Two-dimensional H at the tip of a wedge, odd in x: a lower bound from the local energy, built term by term

An electron moves in the xz plane at distance r from a nucleus of charge 1 fixed at the origin. A hard wall confines it to z ≥ 0.2r. E is the lowest level that is odd in x. In atomic units
  H = −∇²/2 + V, with V = −1/r.
A large variational calculation gives E ≈ −0.0640463 (computed), and the continuum for this symmetry starts at 0. The task is to prove a lower bound without a basis set.

The configurations are |z| ≤ r with z ≥ 0.2r. The lowest state is unique and has no nodes beyond those that its symmetry forces, so it is χ times a function of r and z, where χ = x. As ∇²χ = 0, ∇²(χf) = χΔf, where Δf = ∇²f + 2∇χ·∇f/χ. Then
  |∇r|² = 1, |∇z|² = 1, ∇r·∇z = z/r, Δr = 3/r, Δz = 0.

The local energy of φ = χ exp(−S) is
  W = Hφ/φ = V + ΔS/2 − |∇S|²/2.
For any state ψ of this form, integration by parts gives ⟨ψ|H − W|ψ⟩ = ∫|∇ψ − ψ∇φ/φ|²/2 ≥ 0, so E ≥ inf W (Barta's inequality). Here S must be finite inside the region. It may have cusps, but no kink across a line, which would add a delta function to W. W is concave in the coefficients of S, so optimizing them is a convex problem with one constraint for each configuration, and only a few constraints are active. Adding a multiple of f to S changes W at the rate Δf/2 − ∇S·∇f. It can raise the best bound by at most its coefficient times the sum of these rates, weighted by the active constraints' Lagrange multipliers. Limits are for ε → 0⁺. Where W diverges, the constraint is that its leading coefficient is not negative, and the rates are those of that coefficient. The rates use the printed coefficients. Multipliers and optimized values are only computed. The multipliers add up to 1, apart from those where W diverges, and negligible ones are left out. “Proved” means that W ≥ the bound, with its denominators cleared, was verified rigorously for all configurations by Bernstein subdivision. Proved bounds are rounded down, and the gaps and their percentages come from the bounds and E as printed.

Start with S = αr + β ln(r) + γ ln(z − 0.2r), for which
  W = β/r² + (3α − 2)/(2r) − 3γ/(10r(z − 0.2r)) − (25γ² + 26γ)/(50(z − 0.2r)²) + γz/(5r(z − 0.2r)²) − (β/r + α − 0.2γ/(z − 0.2r))²/2 − γz(β/r + α − 0.2γ/(z − 0.2r))/(r(z − 0.2r)).
With γ = −1, β = −0.17 and α = 0.372, E ≥ −0.0698 is proved, which leaves a gap of 0.0058 to the computed E.
At the optimum, the active constraints are:
  (1) r = 7.2, z = 7.2 (along +z): multiplier 0.999
  (2) r = 2, z = 2 (along +z): multiplier 0.001
  (3) r = 20, z = 4 + ε (at the wall, at 78° to +z): ε²W → −0.48γ² − 0.48γ, multiplier 0.093
  (4) r = ε, z = ε (at the origin, along +z): ε²W → −β²/2 − βγ − γ²/2 + β − 7γ/8, multiplier 0.0043
Constraint (1) lies on z = r, where
  W = (8β − 7γ)/(8r²) + (3α − 2)/(2r) − (β/r + γ/r + α)²/2.

Each new term comes from a scan of simple ones, with constants sized from the variational wave function. Every candidate in turn is added, with all the coefficients roughly optimized, and one is picked by how much of the gap it closes, with a penalty for a long Δf. The other candidates shown are sampled afterwards, favouring those that gain, but leaving out any that beat it or nearly tie. Pairs of the candidates shown are tried too, though some may be skipped. A pair is kept only if it looks clearly better than those tried that include the term picked and have no tiny coefficient. The search also tries dropping a term that it added earlier, or changing any constant in it. These tries are reported only when they are adopted.

Round 1. About 45 candidates are tried for a term δf, including these:
  f = z/(100 + r²), Δf = 8r²z/(100 + r²)³ − 12z/(100 + r²)².
  f = 1/(5 + r + z), Δf = −3/(r(5 + r + z)²) + 4/(5 + r + z)³ + 4z/(r(5 + r + z)³).
  f = ln(5 + r − z), Δf = 3/(r(5 + r − z)) − 2/(5 + r − z)² + 2z/(r(5 + r − z)²).
  f = ln(2 + r − z), Δf = 3/(r(2 + r − z)) − 2/(2 + r − z)² + 2z/(r(2 + r − z)²).
  f = r/(r + z), Δf = (2r + z)/(r(r + z)²).
  f = r², Δf = 8. It makes ε²W → −2δ² at r = 1/ε, z = 1/ε, so δ = 0.
With all the coefficients optimized again:
  f | rates at (1), (2), (3), (4) | weighted sum | best δ | bound
  z/(100 + r²) | −0.0019, 0.00081, 0, 0 | −0.0019 | −4.0 | −0.0657
  1/(5 + r + z) | 0.0011, −0.0090, 0, 0 | 0.0011 | 6.9 | −0.0655
  ln(5 + r − z) | 0.042, 0.15, 0, 0 | 0.042 | 0.15 | −0.0666
  ln(2 + r − z) | 0.10, 0.38, 0, 0 | 0.10 | 0.069 | −0.0670
  r/(r + z) | 0.0072, 0.094, 0, 0.38 | 0.0089 | 0.80 | −0.0648
Keep r/(r + z), so that S = αr + β ln(r) + γ ln(z − 0.2r) + δr/(r + z).
With δ = 0.8, γ = −0.9557, β = −0.32 and α = 0.36, E ≥ −0.06486 is proved, which leaves a gap of 0.00081.
At the optimum, the active constraints are:
  (1) r = 7.2, z = 7.2 (along +z): multiplier 0.47
  (2) r = 11.8, z = 4.8 (at 66° to +z): multiplier 0.31
  (3) r = 8.3, z = 3.4 (at 66° to +z): multiplier 0.13
  (4) r = 4, z = 4 (along +z): multiplier 0.09
  (5) r = ε, z = ε (at the origin, along +z): ε²W → −β²/2 − βγ − γ²/2 + β − 7γ/8 + 3δ/8, multiplier 0.0018

Round 2. About 45 candidates are tried for a term ηf, including these:
  f = ln(2r − z), Δf = (7r − 2z)/(r(2r − z)²).
  f = z/(10 + r)², Δf = 6z/(10 + r)⁴ − 10z/(r(10 + r)³).
  f = z/(3 + r), Δf = 2z/(3 + r)³ − 5z/(r(3 + r)²).
  f = ln(200 + z²), Δf = 2/(200 + z²) − 4z²/(200 + z²)².
  f = r² − z², Δf = 6. It makes εW → −80η² at r = 1/ε, z = 1/ε − 20, so η = 0.
  f = 1/(5 + r + z).
  f = z²/r², Δf = 2/r² − 8z²/r⁴.
With all the coefficients optimized again:
  f | rates at (1), (2), (3), (4), (5) | weighted sum | best η | bound
  ln(2r − z) | 0.023, −0.032, −0.045, 0.15, 3.8 | 0.015 | 0.064 | −0.06415
  z/(10 + r)² | −0.00084, 0.00063, 0.0012, −0.0016, 0 | −0.00019 | −3.1 | −0.06451
  z/(3 + r) | −0.0225, 0.0195, 0.0364, −0.0419, 0 | −0.0036 | −0.12 | −0.06457
  ln(200 + z²) | −0.0081, 0.014, 0.017, 0.0024, 0 | 0.0030 | no gain (meaning under about 1% of what is left to gain)
  1/(5 + r + z) | 0.00097, 0.0000044, −0.00078, 0.000088, 0 | 0.00036 | no gain
  z²/r² | −0.058, 0.027, 0.054, −0.19, −3 | −0.034 | −0.026 | −0.06413
Keep z²/r², so that S = αr + β ln(r) + γ ln(z − 0.2r) + δr/(r + z) + ηz²/r².
With η = −0.026, δ = 0.53, γ = −0.9915, β = −0.3007 and α = 0.35813, E ≥ −0.064133 is proved, which leaves a gap of 0.000087.
At the optimum, the active constraints are:
  (1) r = 5.4, z = 4.3 (at 37° to +z): multiplier 0.465
  (2) r = 17, z = 6 (at 69° to +z): multiplier 0.23
  (3) r = 8.5, z = 6.7 (at 38° to +z): multiplier 0.16
  (4) r = 24, z = 19 (at 38° to +z): multiplier 0.11
  (5) r = 6, z = 2.2 (at 68° to +z): multiplier 0.03
  (6) r = 11.8, z = 9.4 (at 37° to +z): multiplier 0.005

Round 3. About 45 candidates are tried for a term ζf, including these:
  f = ln(30 + r²), Δf = 8/(30 + r²) − 4r²/(30 + r²)².
  f = 1/(1 + r − z), Δf = −3/(r(1 + r − z)²) + 4/(1 + r − z)³ − 4z/(r(1 + r − z)³).
  f = r². It makes ε²W → −2ζ² at r = 1/ε, z = 1/ε, so ζ = 0.
  f = z⁴/r⁴, Δf = 12z²/r⁴ − 24z⁴/r⁶.
With all the coefficients optimized again:
  f | rates at (1), (2), (3), (4), (5), (6) | weighted sum | best ζ | bound
  ln(30 + r²) | 0.029, −0.023, −0.0090, −0.021, 0.018, −0.021 | 0.0049 | no gain
  1/(1 + r − z) | 0.015, 0.0038, 0.013, 0.0028, 0.044, 0.0087 | 0.012 | 0.00034 | −0.064127
  z⁴/r⁴ | 0.012, 0.0056, 0.0069, 0.00077, 0.046, 0.0025 | 0.0094 | 0.0061 | −0.064073
Keep z⁴/r⁴, so that S = αr + β ln(r) + γ ln(z − 0.2r) + δr/(r + z) + ηz²/r² + ζz⁴/r⁴.
With ζ = 0.006, η = −0.0397, δ = 0.476, γ = −0.99652, β = −0.2969 and α = 0.35797, E ≥ −0.064075 is proved, which leaves a gap of 0.000029.
The search went further, but those steps are left out, as each gained little or was not proved.

In all, S = 0.35797r − 0.2969 ln(r) − 0.99652 ln(z − 0.2r) + 0.476r/(r + z) − 0.0397z²/r² + 0.006z⁴/r⁴
gives E ≥ −0.064075. The gap is 0.50% of the first one, and 0.045% of the binding energy. Optimized, all the terms give −0.064073, and leaving out one that was added earlier would give:
  without r/(r + z): −0.06502
  without z²/r²: −0.06425